Order of two Bloch levels at Z in a tetragonal lattice with space group P4̄2m

A particle in the infinite continuum has H = −∇² + V, with

V = 0.8 C₁ − 0.6 C₂ − C₃
C₁ = cos z
C₂ = cos x cos z + cos y cos z
C₃ = sin x sin y sin z

The coordinates are the phases bᵢ·r of the cell's reciprocal basis, so ∇² = ∂x² + ∂y² + 1.5∂z², with energies in units of ħ²b₁²/2m. Reciprocal vectors G = (h, j, l) have integer entries, and |G|² = h² + j² + 1.5l².

At Bloch vector k = (0, 0, 1/2), sector A is even under (x, y, z) → (−y, −x, z), and odd under (−y, x, −z). Sector B is even under (−y, −x, z) and (−x, y, −z). Bound their lowest levels, E_A and E_B, and Δ = E_B − E_A.

Bounds are rounded outwards (lower ones down, upper ones up), and each term in a sum's upper bound is rounded up. Percentages, and bounds on Δ for this V, come from the printed numbers.

Term by term V ≥ −(0.8×1 + 0.6×2 + 1×1) = −3, and subdividing the cell proves V ≥ v = −2.01.

Sector A has symmetrized waves of kinetic energy 0.375, 1.375, 2.375, …, of which six are needed.

function | kinetic energy t | mean square
f₁ = sin(z/2) | 0.375 | 1/2
f₂ = cos x sin(z/2) + cos y sin(z/2) | 1.375 | 1/2
f₃ = sin x sin y cos(z/2) | 2.375 | 1/8
f₄ = sin(3z/2) | 3.375 | 1/2
f₅ = cos x sin(3z/2) + cos y sin(3z/2) | 4.375 | 1/2
f₆ = sin x sin y cos(3z/2) | 5.375 | 1/8

C₁f₁ = −(1/2) f₁ + (1/2) f₄
C₂f₁ = −(1/2) f₂ + (1/2) f₅
C₃f₁ = (1/2) f₃ − (1/2) f₆
Vf₁ = −0.4 f₁ + 0.3 f₂ − 0.5 f₃ + 0.4 f₄ − 0.3 f₅ + 0.5 f₆

So f₁ has energy θ = 0.375 − 0.4 = −0.025, and squared couplings (after normalization) w₂ = 0.3² = 0.09, w₃ = 0.5²/4 = 0.0625, w₄ = 0.4² = 0.16, w₅ = 0.3² = 0.09 and w₆ = 0.5²/4 = 0.0625. Orthogonal to f₁, H ≥ t + v ≥ 1.375 − 2.01 = −0.635. By the Schur complement, any E below −0.635 with Σ w/(t + v − E) ≤ θ − E is a lower bound. At E = −0.79 the sum is 0.09/0.155 + 0.0625/1.155 + 0.16/2.155 + 0.09/3.155 + 0.0625/4.155 ≤ 0.581 + 0.055 + 0.075 + 0.029 + 0.016 = 0.756, and θ − E = 0.765, so E_A ≥ −0.79. Temple's inequality gives nothing from f₁, since −0.635, the bound on the sector's second level, doesn't exceed θ. V averages −0.4 in f₂, so f₁ + u f₂ has energy (−0.025 + 0.6 u + 0.975 u²)/(1 + u²), and u = −0.28 gives E_A ≤ −0.10.

Sector B starts at t = 0.375, 1.375, 2.375, …, of which six are needed.

function | t | mean square
g₁ = cos(z/2) | 0.375 | 1/2
g₂ = cos x cos(z/2) + cos y cos(z/2) | 1.375 | 1/2
g₃ = sin x sin y sin(z/2) | 2.375 | 1/8
g₄ = cos(3z/2) | 3.375 | 1/2
g₅ = cos x cos(3z/2) + cos y cos(3z/2) | 4.375 | 1/2
g₆ = sin x sin y sin(3z/2) | 5.375 | 1/8

C₁g₁ = (1/2) g₁ + (1/2) g₄
C₂g₁ = (1/2) g₂ + (1/2) g₅
C₃g₁ = (1/2) g₃ + (1/2) g₆
Vg₁ = 0.4 g₁ − 0.3 g₂ − 0.5 g₃ + 0.4 g₄ − 0.3 g₅ − 0.5 g₆

Here θ = 0.375 + 0.4 = 0.775, and w₂ = 0.3² = 0.09, w₃ = 0.5²/4 = 0.0625, w₄ = 0.4² = 0.16, w₅ = 0.3² = 0.09 and w₆ = 0.5²/4 = 0.0625. E must stay below 1.375 − 2.01 = −0.635. At E = −0.71 the sum is 0.09/0.075 + 0.0625/1.075 + 0.16/2.075 + 0.09/3.075 + 0.0625/4.075 ≤ 1.200 + 0.059 + 0.078 + 0.030 + 0.016 = 1.383, and θ − E = 1.485, so E_B ≥ −0.71. Temple fails, as −0.635 ≤ θ. V averages 0.4 in g₂, so g₁ + u g₂ has energy (0.775 − 0.6 u + 1.775 u²)/(1 + u²), and u = 0.28 gives E_B ≤ 0.70.

So far −0.61 ≤ Δ ≤ 1.49, which leaves the order open. Now let P project on a sector's n functions of least kinetic energy, listed above or not. Ritz's upper bound ignores the rest. Schur's lower bound keeps the couplings to them, but lowers V to −2.01 among them. Aronszajn's lowers W = V + 2.01 ≥ 0 to WP(PWP)⁻¹PW, and also bounds the second level, which Temple's inequality needs.

sector | n | Ritz (upper) | Schur | Aronszajn | Temple | (upper − best lower)/splitting | time
A | 1 | −0.02 | −0.79 | −0.73 | no bound | 86% | 5 ms
A | 4 | −0.13 | −0.35 | −0.31 | −0.62 | 22% | 5 ms
A | 11 | −0.2400 | −0.2437 | −0.2435 | −0.2641 | 0.43% | 6 ms
A | 25 | −0.24275 | −0.24293 | −0.24292 | −0.24457 | 0.021% | 7 ms
A | 56 | −0.2428985 | −0.2428999 | −0.2428998 | −0.2429225 | 0.00016% | 12 ms
B | 1 | 0.78 | −0.71 | −0.67 | no bound | 176% | 5 ms
B | 4 | 0.65 | 0.44 | 0.47 | 0.31 | 22% | 5 ms
B | 11 | 0.5818 | 0.5779 | 0.5781 | 0.5583 | 0.45% | 5 ms
B | 25 | 0.578964 | 0.578923 | 0.578924 | 0.578471 | 0.0049% | 7 ms
B | 56 | 0.57892987 | 0.57892908 | 0.57892909 | 0.57891389 | 9.5×10⁻⁵% | 12 ms

Hence 0.82182759 ≤ Δ ≤ 0.82182967, and A is lower. Among all the levels at this k (uncertified), E_A is band 1 and E_B is band 2.

First-order perturbation theory gives Δ = 0.8. Second order gives −0.025 − 0.09/1 − 0.0625/2 − 0.16/3 − 0.09/4 − 0.0625/5 ≈ −0.2346 for A, which is provably too high, by about 1.0% of |Δ|. For B it gives 0.775 − 0.09/1 − 0.0625/2 − 0.16/3 − 0.09/4 − 0.0625/5 ≈ 0.5654, which is provably too low, by about 1.6% of |Δ|.

By Hellmann–Feynman, ⟨C⟩ is a level's slope in that term's amplitude. The means in the converged states are uncertified, and the last column is proved.

term | mean in f₁ | in state A | in g₁ | in state B | Δ without the term
C₁ | −1/2 | −0.63 | 1/2 | 0.34 | [−0.000001, 0.000001]
C₂ | 0 | 0.46 | 0 | 0.23 | [0.748, 0.749]
C₃ | 0 | 0.05 | 0 | 0.12 | [0.856, 0.857]